Ising trimerized chain, with J₁, J₂ and h

Each cell of an infinite trimerized chain has spins a, b and c, each ±1. A prime marks a spin of the previous cell. The energy is the sum over cells of w = J₁(ab + bc) + J₂ac′ − h(a + b + c). Bound the least energy per cell, E₀, over all sequences, for (J₁, J₂, h) = (2, 2, 1), (−1, 4, 1) and (1, 2, 3).

A sequence is a walk v → v′ on 8 states, the last cell, and w(x) is the cost of appending x. For any function u, u(v′) − u(v) telescopes, so E₀ ≥ min [w + u(v′) − u(v)] over all steps. Any cycle's mean cost is an upper bound, and the best u reaches the minimum mean cycle.

For (2, 2, 1), no step is cheaper than appending +−+ to ++−, so E₀ ≥ −4 − 2 − 1 = −7. Let fₖ(v) = min [w + fₖ₋₁(v′)], with f₀ = 0, be the least cost of k steps from v.

v | w(+++) | w(++−) | w(+−+) | w(+−−) | w(−++) | w(−+−) | w(−−+) | w(−−−) | f₁ | f₂ | f₃ | f₄
+++ | 3 | 1 | −3 | 3 | −3 | −5 | −1 | 5 | −5 | −12 | −17 | −24
++− | −1 | −3 | −7 | −1 | 1 | −1 | 3 | 9 | −7 | −12 | −19 | −24
+−+ | 3 | 1 | −3 | 3 | −3 | −5 | −1 | 5 | −5 | −12 | −17 | −24
+−− | −1 | −3 | −7 | −1 | 1 | −1 | 3 | 9 | −7 | −12 | −19 | −24
−++ | 3 | 1 | −3 | 3 | −3 | −5 | −1 | 5 | −5 | −12 | −17 | −24
−+− | −1 | −3 | −7 | −1 | 1 | −1 | 3 | 9 | −7 | −12 | −19 | −24
−−+ | 3 | 1 | −3 | 3 | −3 | −5 | −1 | 5 | −5 | −12 | −17 | −24
−−− | −1 | −3 | −7 | −1 | 1 | −1 | 3 | 9 | −7 | −12 | −19 | −24

Cutting the walk into free pieces of k steps gives E₀ ≥ min fₖ/k = −7, −6, −19/3, −6. Karp's algorithm finds the cycle (+−+ −+−), which gives E₀ ≤ −6, leaving gaps of 6.7%, 0, 2.2%, 0. Gaps are relative to the full range of the energy per cell, from the minimum to the maximum mean cycle, 15. Take u = min [fₖ + 6k] over k = 0 to 4. Then no excess Δ = w + u(v′) − u(v) + 6 is negative:

v | u | Δ(+++) | Δ(++−) | Δ(+−+) | Δ(+−−) | Δ(−++) | Δ(−+−) | Δ(−−+) | Δ(−−−)
+++ | 0 | 9 | 6 | 3 | 8 | 3 | 0 | 5 | 10
++− | −1 | 6 | 3 | 0 | 5 | 8 | 5 | 10 | 15
+−+ | 0 | 9 | 6 | 3 | 8 | 3 | 0 | 5 | 10
+−− | −1 | 6 | 3 | 0 | 5 | 8 | 5 | 10 | 15
−++ | 0 | 9 | 6 | 3 | 8 | 3 | 0 | 5 | 10
−+− | −1 | 6 | 3 | 0 | 5 | 8 | 5 | 10 | 15
−−+ | 0 | 9 | 6 | 3 | 8 | 3 | 0 | 5 | 10
−−− | −1 | 6 | 3 | 0 | 5 | 8 | 5 | 10 | 15

Δ vanishes along −+− → +−+ → −+−, which repeats (+−+ −+−), so E₀ = −2J₁ − J₂ = −6. No other cycle ties. A cheapest fault, …(+−+ −+−) ++− +−+ −+− (+−+ −+−)…, pays 3 on −+− → ++−. Now vary h ≥ 0 alone. As E₀ is concave, certificates at the crossings and limits (not shown) prove the whole table.

a ground state | E₀ | range
(+−+ −+−) | −6 | 0 ≤ h ≤ 4
(+++) | 6 − 3h | h ≥ 4

For (−1, 4, 1), no step is cheaper than appending +++ to ++−, so E₀ ≥ −2 − 4 − 3 = −9.

v | w(+++) | w(++−) | w(+−+) | w(+−−) | w(−++) | w(−+−) | w(−−+) | w(−−−) | f₁ | f₂ | f₃ | f₄
+++ | −1 | 3 | 5 | 5 | −5 | −1 | −3 | −3 | −5 | −12 | −17 | −24
++− | −9 | −5 | −3 | −3 | 3 | 7 | 5 | 5 | −9 | −14 | −21 | −26
+−+ | −1 | 3 | 5 | 5 | −5 | −1 | −3 | −3 | −5 | −12 | −17 | −24
+−− | −9 | −5 | −3 | −3 | 3 | 7 | 5 | 5 | −9 | −14 | −21 | −26
−++ | −1 | 3 | 5 | 5 | −5 | −1 | −3 | −3 | −5 | −12 | −17 | −24
−+− | −9 | −5 | −3 | −3 | 3 | 7 | 5 | 5 | −9 | −14 | −21 | −26
−−+ | −1 | 3 | 5 | 5 | −5 | −1 | −3 | −3 | −5 | −12 | −17 | −24
−−− | −9 | −5 | −3 | −3 | 3 | 7 | 5 | 5 | −9 | −14 | −21 | −26

So E₀ ≥ min fₖ/k = −9, −7, −7, −13/2. Karp's algorithm finds the cycle (+++ −−−), which gives E₀ ≤ −6, leaving gaps of 23%, 7.7%, 7.7%, 3.8%. Gaps are relative to the full range, 13. Take u = min [fₖ + 6k] over k = 0 to 4. Then no excess Δ = w + u(v′) − u(v) + 6 is negative:

v | u | Δ(+++) | Δ(++−) | Δ(+−+) | Δ(+−−) | Δ(−++) | Δ(−+−) | Δ(−−+) | Δ(−−−)
+++ | 0 | 5 | 6 | 11 | 8 | 1 | 2 | 3 | 0
++− | −3 | 0 | 1 | 6 | 3 | 12 | 13 | 14 | 11
+−+ | 0 | 5 | 6 | 11 | 8 | 1 | 2 | 3 | 0
+−− | −3 | 0 | 1 | 6 | 3 | 12 | 13 | 14 | 11
−++ | 0 | 5 | 6 | 11 | 8 | 1 | 2 | 3 | 0
−+− | −3 | 0 | 1 | 6 | 3 | 12 | 13 | 14 | 11
−−+ | 0 | 5 | 6 | 11 | 8 | 1 | 2 | 3 | 0
−−− | −3 | 0 | 1 | 6 | 3 | 12 | 13 | 14 | 11

Δ vanishes along −−− → +++ → −−−, which repeats (+++ −−−), so E₀ = 2J₁ − J₂ = −6. No other cycle ties. A cheapest fault, …(+++ −−−) +++ −++ −−− (+++ −−−)…, pays 1 on +++ → −++. Now vary h ≥ 0 alone.

a ground state | E₀ | range
(+++ −−−) | −6 | 0 ≤ h ≤ 2
(++−) | −4 − h | 2 ≤ h ≤ 3
(+++) | 2 − 3h | h ≥ 3

For (1, 2, 3), no step is cheaper than appending +++ to ++−, so E₀ ≥ 2 − 2 − 9 = −9.

v | w(+++) | w(++−) | w(+−+) | w(+−−) | w(−++) | w(−+−) | w(−−+) | w(−−−) | f₁ | f₂ | f₃ | f₄
+++ | −5 | −1 | −3 | 5 | −5 | −1 | 1 | 9 | −5 | −10 | −15 | −20
++− | −9 | −5 | −7 | 1 | −1 | 3 | 5 | 13 | −9 | −14 | −19 | −24
+−+ | −5 | −1 | −3 | 5 | −5 | −1 | 1 | 9 | −5 | −10 | −15 | −20
+−− | −9 | −5 | −7 | 1 | −1 | 3 | 5 | 13 | −9 | −14 | −19 | −24
−++ | −5 | −1 | −3 | 5 | −5 | −1 | 1 | 9 | −5 | −10 | −15 | −20
−+− | −9 | −5 | −7 | 1 | −1 | 3 | 5 | 13 | −9 | −14 | −19 | −24
−−+ | −5 | −1 | −3 | 5 | −5 | −1 | 1 | 9 | −5 | −10 | −15 | −20
−−− | −9 | −5 | −7 | 1 | −1 | 3 | 5 | 13 | −9 | −14 | −19 | −24

So E₀ ≥ min fₖ/k = −9, −7, −19/3, −6. Karp's algorithm finds the cycle (+++), which gives E₀ ≤ −5, leaving gaps of 22%, 11%, 7.4%, 5.6%. Gaps are relative to the full range, 18. Take u = min [fₖ + 5k] over k = 0 to 4. Then no excess Δ = w + u(v′) − u(v) + 5 is negative:

v | u | Δ(+++) | Δ(++−) | Δ(+−+) | Δ(+−−) | Δ(−++) | Δ(−+−) | Δ(−−+) | Δ(−−−)
+++ | 0 | 0 | 0 | 2 | 6 | 0 | 0 | 6 | 10
++− | −4 | 0 | 0 | 2 | 6 | 8 | 8 | 14 | 18
+−+ | 0 | 0 | 0 | 2 | 6 | 0 | 0 | 6 | 10
+−− | −4 | 0 | 0 | 2 | 6 | 8 | 8 | 14 | 18
−++ | 0 | 0 | 0 | 2 | 6 | 0 | 0 | 6 | 10
−+− | −4 | 0 | 0 | 2 | 6 | 8 | 8 | 14 | 18
−−+ | 0 | 0 | 0 | 2 | 6 | 0 | 0 | 6 | 10
−−− | −4 | 0 | 0 | 2 | 6 | 8 | 8 | 14 | 18

Δ vanishes along +++ → +++, which repeats (+++), so E₀ = 2J₁ + J₂ − 3h = −5. Other cycles, such as (++−), (−++), (+++ ++−) and (+++ −++), have no excess either. In all, 12 steps on 4 states lie on such cycles. The largest eigenvalue of their adjacency matrix is 3, whose logarithm, 1.099, is the residual entropy per cell. Now vary h ≥ 0 alone.

a ground state | E₀ | range
(+−+ −+−) | −4 | 0 ≤ h ≤ 2
(++−) | −2 − h | 2 ≤ h ≤ 3
(+++) | 4 − 3h | h ≥ 3